The hyperfine ground state of an organic radical with 13 nuclei

A spin 1/2, S₁, has H = Σ A S₁·I (model values, MHz) with 1 × ³¹P (I = 1/2, A = 24), 4 × ¹H (I = 1/2, A = 15), 4 × ¹H (I = 1/2, A = 1), 2 × ¹H (I = 1/2, A = −2) and 2 × ²H (I = 1, A = −5). Bound the lowest energy E₀.

Bounds are rounded outwards (lower ones down, upper ones up), term by term in the sums for δ. Errors come from the printed bounds.

E₀ is at least the sum of the minima of H's parts, and for spins a ≤ b a dot product lies between −a(b+1) and ab. Nucleus by nucleus, E₀ ≥ −24×(1/2)×(1/2 + 1) − 4×15×(1/2)×(1/2 + 1) − 4×1×(1/2)×(1/2 + 1) − 2×2×(1/2)×(1/2) − 2×5×(1/2)×1 = −72.

Call the groups' total spins S₂ to S₆. A star of bonds has no sign problem, so by Perron–Frobenius the ground state has each at its largest size, K = 1/2 for S₂, 4×1/2 = 2 for S₃, 4×1/2 = 2 for S₄, 2×1/2 = 1 for S₅ and 2×1 = 2 for S₆. Lieb–Mattis gives its total spin, S = |1/2 + 2 + 2 − 1 − 2 − 1/2| = 1. The collinear state gives E₀ ≤ −(1/2)×(24×1/2 + 15×2 + 1×2 + 2×1 + 5×2) = −28, and group by group E₀ ≥ −24×(1/2)×(1/2 + 1) − 15×(1/2)×(2 + 1) − 1×(1/2)×(2 + 1) − 2×(1/2)×1 − 5×(1/2)×2 = −48.

Slice the couplings into nested layers, each with one coupling to a sum of spins S(…):
  9 S₁·S₂ ≥ −9×(1/2)×(1/2 + 1) = −6.75
  14 S₁·S(2,3) ≥ −14×(1/2)×(5/2 + 1) = −24.5
  S₁·S(2,3,4) ≥ −1×(1/2)×(9/2 + 1) = −2.75
  −2 S₁·S₅ ≥ −2×(1/2)×1 = −1
  −5 S₁·S₆ ≥ −5×(1/2)×2 = −5
So E₀ ≥ −40.

The negative couplings give at least −6, and the positive ones can be treated better. For spin 1/2 and A > 0 the ground state has every group up and the central spin down, mixed with single flip-flops. Its energy is −ΣAK/2 − δ, where the secular equation reads δ = Σ A²K/(2ΣAK + 2δ − A). Here 2ΣAK = 88 and A²K = 24²×1/2 = 288, 15²×2 = 450, 1²×2 = 2. The right side falls with δ, so upper and lower bounds alternate, starting from half the largest A:
  δ ≤ 12 gives δ ≥ 288/88 + 450/97 + 2/111 ≥ 3.272 + 4.639 + 0.018 = 7.929
  δ ≥ 7.929 gives δ ≤ 288/79.858 + 450/88.858 + 2/102.858 ≤ 3.607 + 5.065 + 0.02 = 8.692
  δ ≤ 8.692 gives δ ≥ 288/81.384 + 450/90.384 + 2/104.384 ≥ 3.5387 + 4.9787 + 0.0191 = 8.5365
  δ ≥ 8.5365 gives δ ≤ 288/81.073 + 450/90.073 + 2/104.073 ≤ 3.5524 + 4.996 + 0.0193 = 8.5677
So E₀ ≥ −6 − (88/4 + 8.5677) = −36.5677.

From above, couple spins of sizes a and b to c (a ⊗ b → c), step by step. In a coupled state Sᵢ acts as gᵢS(X) (projection theorem), with g = 1 at first. Joining X to Y adds the energy G times the product S(X)·S(Y), where G = Σ A gᵢgⱼ over the bonds between them:
  Align S(2,3) to 5/2: g = 1/5 for spin 1/2 and 4/5 for spin 2.
  Align S(5,6) to 3: g = 1/3 for spin 1 and 2/3 for spin 2.
  S₁ with S(2,3), 1/2 ⊗ 5/2 → 2: product (6 − 0.75 − 8.75)/2 = −1.75, G = 24×(1/5) + 15×(4/5) = 16.8, energy −29.4; g scales by (0.75 − 1.75)/6 = −1/6 and 7/6.
  S(1,2,3) with S(5,6), 2 ⊗ 3 → 1: product (2 − 6 − 12)/2 = −8, G = −2×(−1/6)×(1/3) − 5×(−1/6)×(2/3) = 2/3, energy −16/3; g scales by (6 − 8)/2 = −1 and 2.
  S(1,2,3,5,6) with S₄, 1 ⊗ 2 → 1: product (2 − 2 − 6)/2 = −3, G = 1×(1/6) = 1/6, energy −0.5.
So E₀ ≤ −29.4 − 16/3 − 0.5 = −1057/30, with S = 1.

Diagonalizing 202 states certifies −35.961 ≤ E₀ ≤ −35.960 MHz. Measured from the upper end, and relative to the 7.96 that it gains below the collinear state, the errors are 453% for nuclei, 151% for groups, 51% for layers, 7.6% for δ and 9.1% for the coupled state. At total Sᶻ = 1, ⟨Sᶻ⟩ ≈ −0.166 for S₁, 0.193 for S₂, 0.840 for S₃, 1.453 for S₄, −0.472 for S₅ and −0.848 for S₆.